The anatomy of a DQG certificate for FClN, (13e, 9o)

The model geometry is Cs, with these bond lengths in Å: N–Cl 1.53; Cl–F 1.89. Angle: F–Cl–N 119°. H is the Coulomb Hamiltonian of 13 electrons in the 9 natural orbitals of a ²A″ CASSCF/def2-SVP solution, with 10 inner orbitals (9 a′, 1 a″) kept full. This finite model is defined by its integrals in double precision, and its lower bounds say nothing about the continuum.

Orbitals (Cs labels; main atomic weights):
1 (a″): F 2pπ
2 (a′): on F; F 2p 87%
3 (a″): mixed π; Cl 3p 76%, N 2p 14%
4 (a′): σ(Cl–F); Cl 3p 65%, F 2p 20%
5 (a′): σ(N–Cl); Cl 3p 49%, N 2p 46%
6 (a′): nonbonding; F 2p 49%, N 2p 46%
7 (a″): π*(N–Cl); N 2p 85%, Cl 3p 13%
8 (a′): mixed; N 2p 39%, Cl 3p 30%
9 (a′): σ*(N–Cl); Cl 3p 39%, N 2p 39%

The determinant Φ with occupations |222222100⟩ and unpaired spins up lies at −612.8147 hartree. E is H's lowest doublet eigenvalue, in millihartree (mEh) from there, and −E will be called the correlation energy. Which spin and symmetry blocks of the D, Q and G conditions carry the lower bound, and which squares hold its slack?

Energy bounds are rounded outwards (lower ones down, upper ones up). The gaps and percentages that follow come from the printed numbers, except the channels' shares in Φ and Ψ, which are rounded to add up to 100%.

⟨H⟩ is linear in the one- and two-electron density matrices (the moments), so its minimum under conditions that every state obeys is a lower bound, here certified in interval arithmetic. The minimizing moments are called the optimum. With annihilators a, occupations n = a†a and their total N, ⟨B†B⟩ ≥ 0 for any linear combination B of monomials aa (D), a†a† (Q) or a†a (G). For aaa (T1) or a†aa (T2), the three-electron terms cancel in ⟨B†B + BB†⟩ ≥ 0. T2′ is ⟨B†B + CC†⟩ ≥ 0, where C is of type a†aa and B adds single annihilators to it. The moments are averaged over the doublet (Φ's and Ψ's below, too), and obey the sum rules ⟨S²⟩ = 3/4 and ⟨X(N − 13)⟩ = 0 for X = 1 or a†a. So the 13 electrons form 24 singlet and 54 triplet pairs, and the 5 holes 4 and 6. The singlet operators are P(p,q) = (a_p↑a_q↓ + a_q↑a_p↓)/√2, P(p,p) = a_p↑a_p↓ and C(p,q) = (a†_p↑a_q↑ + a†_p↓a_q↓)/√2, and the triplets are represented by R(p,q) = a_p↑a_q↑ and M(p,q) = a†_p↑a_q↓. Each condition thus splits into a singlet and a triplet channel, which are matrices with a row for each operator.

Full CI (936 ²A″ functions) gives a state Ψ with the leading weights |222222100⟩ 0.844, |222220120⟩ 0.091, |222221110⟩ 0.019, |222211111⟩ 0.0071, |222202102⟩ 0.0058, |221221210⟩ 0.0051 and occupations 1.998, 1.996, 1.985, 1.982, 1.964, 1.774, 1.016, 0.244, 0.041. Ψ proves E ≤ −141.463 and is numerically exact, so a lower bound's gap to that is its own slack. DQG gives E ≥ −153.81 in 0.7 s, a gap of 12.347 mEh, or 8.7% of the correlation energy.

The multipliers found write H − L = Σ w B†B, with L the bound and w ≥ 0 in mEh, up to the sum rules and the spin average. So in Φ the squares add up to −L = 153.81 mEh. These are the largest, with the leading terms of each normalized B (all such details are uncertified).
block | terms of B that annihilate Φ | its other terms | w | ⟨B†B⟩ in Φ | product
G singlet A′ | 0.59 C(5,9) − 0.42 C(6,8) − 0.30 C(3,7) + … | −0.32 C(7,7) − 0.21 C(8,6) + 0.16 C(1,1) + 0.14 C(2,2) − 0.12 C(5,5) + … | 1250 | 0.068 | 85.0
Q singlet A′ | 0.53 P†(4,6) − 0.43 P†(6,6) + 0.40 P†(6,8) + … | −0.18 P†(8,8) + … | 488 | 0.031 | 15.1
G singlet A′ | 0.45 C(5,9) − 0.40 C(4,8) + 0.31 C(9,9) + … | 0.27 C(5,5) − 0.20 C(1,1) − 0.16 C(6,6) + 0.12 C(4,4) − 0.12 C(2,2) + … | 841 | 0.017 | 14.3
Q singlet A′ | 0.72 P†(1,1) + 0.51 P†(2,2) + 0.30 P†(1,3) + … | 0.08 P†(8,8) + … | 691 | 0.0067 | 4.63
That is 77% of the sum.

In Ψ they add up to the gap, and the bound would be exact if every B annihilated Ψ. These are the largest there.
block | terms of B that annihilate Φ | its other terms | w | ⟨B†B⟩ in Ψ | product
G singlet A′ | 0.59 C(5,9) − 0.42 C(6,8) − 0.30 C(3,7) + … | −0.32 C(7,7) − 0.21 C(8,6) + 0.16 C(1,1) + 0.14 C(2,2) − 0.12 C(5,5) + … | 1250 | 0.0013 | 1.63
G triplet A′ | 0.66 M(5,9) + 0.50 M(9,9) + 0.39 M(5,5) + … | −0.07 M(9,5) + 0.05 M(7,7) + 0.03 M(8,6) + 0.02 M(8,4) + 0.02 M(7,3) + … | 599 | 0.0015 | 0.899
G singlet A′ | 0.45 C(5,9) − 0.40 C(4,8) + 0.31 C(9,9) + … | 0.27 C(5,5) − 0.20 C(1,1) − 0.16 C(6,6) + 0.12 C(4,4) − 0.12 C(2,2) + … | 841 | 0.00082 | 0.690
G singlet A″ | 0.69 C(3,6) + 0.52 C(7,8) + 0.27 C(1,6) + … | 0.15 C(7,6) + 0.03 C(8,7) + … | 104 | 0.0063 | 0.655
That is 31% of the sum.

Each channel's share of those two sums, over all its squares before rounding, and the bound without it:
channel | rows | in Φ | in Ψ | E ≥ without it | factor on the gap
D singlet | 45 | 2% | 3% | −155.40 | ×1.13
D triplet | 36 | < 1% | < 1% | −153.81 | ×1.00
Q singlet | 45 | 22% | 21% | −194.6 | ×4.30
Q triplet | 36 | 1% | 14% | −166.5 | ×2.03
G singlet | 81 | 67% | 41% | −597 | ×36.9
G triplet | 81 | 8% | 21% | −160.25 | ×1.52

Without the G singlet, the optimum violates G, for example on orbitals 8 [mixed] and 9 [σ*(N–Cl)]. For B = a†₈↑a₉↑, B†B = (1−n₈↑)n₉↑ = n₉↑ − n₈↑n₉↑ has the mean 0.015 in Ψ, but −0.039 in that optimum.

Without the Q singlet, the optimum violates Q, for example on orbitals 3 [mixed π] and 7 [π*(N–Cl)]. Take B₁ = a†₃↑a†₃↓ and B₂ = a†₇↑a†₇↓.
rounded mean of | Ψ | optimum
B₁†B₁ = (1−n₃↑)(1−n₃↓) = 1 − n₃↑ − n₃↓ + n₃↑n₃↓ | 0.000 | −0.011
B₂†B₂ = (1−n₇↑)(1−n₇↓) = 1 − n₇↑ − n₇↓ + n₇↑n₇↓ | 0.000 | −0.012
B₁†B₂ = a₃↓a₃↑a†₇↑a†₇↓ = a†₇↑a†₇↓a₃↓a₃↑ | 0.000 | −0.071
The last column's −0.012 for B₂ is already impossible, and the cross term makes it worse. For B = B₁ + B₂, ⟨B†B⟩ = −0.011 − 0.012 − 2×0.071 = −0.165, against 0.000 in Ψ.

Without the Q triplet, the optimum violates Q, for example on orbitals 4 [σ(Cl–F)] and 8 [mixed]. For B = a†₄↑a†₈↑, B†B = (1−n₄↑)(1−n₈↑) = 1 − n₄↑ − n₈↑ + n₄↑n₈↑ has the mean 0.001 in Ψ, but −0.009 in that optimum.

Without the G triplet, the optimum violates G, for example on orbitals 5 [σ(N–Cl)] and 9 [σ*(N–Cl)]. Take B₁ = a†₉↑a₅↓ and B₂ = a†₅↑a₉↓.
rounded mean of | Ψ | optimum
B₁†B₁ = n₅↓(1−n₉↑) = n₅↓ − n₅↓n₉↑ | 0.970 | 0.967
B₂†B₂ = (1−n₅↑)n₉↓ = n₉↓ − n₅↑n₉↓ | 0.008 | 0.007
B₁†B₂ = a†₅↓a₉↑a†₅↑a₉↓ = −a†₅↑a†₅↓a₉↓a₉↑ | 0.084 | 0.120
In the last column the cross term's size exceeds the Cauchy–Schwarz limit √(0.967×0.007) = 0.082. For B = B₁ − 6B₂, ⟨B†B⟩ = 0.967 + 36×0.007 − 12×0.120 = −0.221, against 0.250 in Ψ.

Without the D singlet, the optimum violates D, for example on orbitals 7 [π*(N–Cl)] and 9 [σ*(N–Cl)]. Take B₁ = a₇↓a₇↑ and B₂ = a₉↓a₉↑.
rounded mean of | Ψ | optimum
B₁†B₁ = n₇↑n₇↓ | 0.016 | 0.018
B₂†B₂ = n₉↑n₉↓ | 0.009 | 0.015
B₁†B₂ = a†₇↑a†₇↓a₉↓a₉↑ | 0.000 | −0.034
In the last column the cross term's size exceeds the Cauchy–Schwarz limit √(0.018×0.015) = 0.016. For B = B₁ + B₂, ⟨B†B⟩ = 0.018 + 0.015 − 2×0.034 = −0.035, against 0.025 in Ψ.

Dropping a single symmetry block of G gives these lower bounds, and factors on the gap.
symmetry | rows | singlet | triplet
A′ | 45 | −595 (×36.7) | −160.18 (×1.52)
A″ | 36 | −155.53 (×1.14) | −153.99 (×1.01)

Adding three-index channels to DQG, one at a time:
added | rows | E ≥ | gap closed | seconds
T1 doublet | 240 | −151.12 | 22% | 1.2
T1 quartet | 84 | −153.76 | 0.4% | 0.8
T2′ doublet | 738 | −142.624 | 91% | 11
T2′ quartet | 324 | −149.09 | 38% | 1.8
all four | 1386 | −142.624 | 91% | 15